Local energies of the spin-½ XY chain

Each site n ∈ ℤ has a spin Sₙ of length ½ (ħ = 1), and

H = Σₙ [SˣₙSˣₙ₊₁ + 0.5 SʸₙSʸₙ₊₁].

Bound the ground-state energy per site, e, by Barta's inequality with Jastrow functions.

Bounds are rounded outwards (lower ones down, upper ones and ⟨H⟩ up). Gaps come from the printed bounds.

Turning S₁, S₃, … by π about z leaves no positive off-diagonal element. The ground state is then nonnegative, so for any ψ > 0, e is an average of the local energy Hψ/ψ per site over configurations, and at least its minimum.

For ψ = 1 the local energy is −0.125 on the repeated pattern ↑, −0.375 on ↑↓, −7/24 on ↑↑↓ and −0.25 on ↑↑↑↓, and a search of all patterns finds nothing lower than −0.375.

For ψ = Πₙ u^(2 SᶻₙSᶻₙ₊₁), lowering Sᶻₙ and lowering Sᶻₙ₊₁ multiplies ψ by u^(−2Sᶻₙ₋₁ − 2Sᶻₙ₊₂); lowering Sᶻₙ and raising Sᶻₙ₊₁, by u^(−2Sᶻₙ₋₁ + 2Sᶻₙ₊₂) (with the values before the move).

pattern | local energy | at u = 7/8
↑ | −0.125u⁻² | −0.1633
↑↓ | −0.375u² | −0.2871
↑↑↓ | −0.25 − (1/24)u² | −0.2819
↑↑↑↓ | −0.25 | −0.2500
↑↑↓↓ | −0.1875u⁻² − 0.0625u² | −0.29275

Each piece of the local energy depends on at most four consecutive spins, so a configuration is a path through overlapping words, and the lowest is a cycle. The table shows a few, including the lowest from a search of them all, the pattern ↑↑↓↓, so e ≥ −0.2928.

For ψ = Πₙ u^(2 SᶻₙSᶻₙ₊₁) v^(2 SᶻₙSᶻₙ₊₂), lowering Sᶻₙ and lowering Sᶻₙ₊₁ multiplies ψ by u^(−2Sᶻₙ₋₁ − 2Sᶻₙ₊₂) v^(−2Sᶻₙ₋₂ − 2Sᶻₙ₋₁ − 2Sᶻₙ₊₂ − 2Sᶻₙ₊₃); lowering Sᶻₙ and raising Sᶻₙ₊₁, by u^(−2Sᶻₙ₋₁ + 2Sᶻₙ₊₂) v^(−2Sᶻₙ₋₂ + 2Sᶻₙ₋₁ − 2Sᶻₙ₊₂ + 2Sᶻₙ₊₃).

pattern | local energy | at u = 7/9, v = 18/19
↑ | −0.125u⁻²v⁻⁴ | −0.2565
↑↓ | −0.375u²v⁻⁴ | −0.28162
↑↑↓ | −0.25v² − (1/24)u² | −0.2496
↑↑↑↓ | −0.25 | −0.2500
↑↑↓↓ | −0.1875u⁻²v⁴ − 0.0625u²v⁴ | −0.2801
↑↑↑↓↓↓ | −0.125u⁻² − (1/12)v² | −0.2814

With words of six spins, the search finds no cycle below the pattern ↑↓, so e ≥ −0.2817.

A matrix-product state of bond dimension 32 gives e ≤ −0.26588. Each row below optimizes one factor for every product of z components of its type and of even degree. The factors printed above were simplified, so a row of the same type can do better. A gap is the distance to −0.26588 as a fraction of |e| ≈ 0.26588.

products | factors | e ≥ | gap | some lowest patterns | ⟨H⟩ in ψ | time
pairs, distance ≤ 1 | 1 | −0.291 | 9.4% | ↑↓, ↑↑↓↓ | −0.2615 | 0.01 s
pairs, distance ≤ 2 | 2 | −0.281 | 5.7% | ↑↓, ↑↑↓↓, ↑↑↑↓↓↓ | −0.26546 | 0.01 s
pairs, distance ≤ 3 | 3 | −0.2736 | 2.9% | ↑, ↑↓, ↑↑↓↓ | −0.26555 | 0.01 s
pairs, distance ≤ 4 | 4 | −0.2724 | 2.5% | ↑, ↑↓, ↑↑↓↓ | −0.26558 | 0.01 s
pairs, distance ≤ 5 | 5 | −0.2723 | 2.4% | ↑, ↑↓, ↑↑↓↓ | −0.26557 | 0.03 s
pairs, distance ≤ 6 | 6 | −0.2719 | 2.3% | ↑↓, ↑↑↓↓, ↑↑↓↑↓↓ | not computed | 0.1 s
degree ≤ 4, distance ≤ 5 | 15 | −0.2681 | 0.83% | ↑↓, ↑↑↓↓, ↑↑↑↑↓ | −0.26585 | 0.1 s
degree ≤ 4, distance ≤ 6 | 26 | −0.2676 | 0.65% | ↑↓, ↑↑↓↓, ↑↑↑↑↑↓ | not computed | 0.6 s

So local energies and that state give −0.2676 ≤ e ≤ −0.26588. The lower bound comes from the optimized factors of the row “degree ≤ 4, distance ≤ 6”, by a separate certificate that is not printed. For comparison, locally translation-invariant density matrices on seven spins give e ≥ −0.2670 (0.5 s), a gap of 0.00112, which is 1.5 times narrower than the 0.00172 of local energies. Altogether, with those density matrices, −0.2670 ≤ e ≤ −0.26588.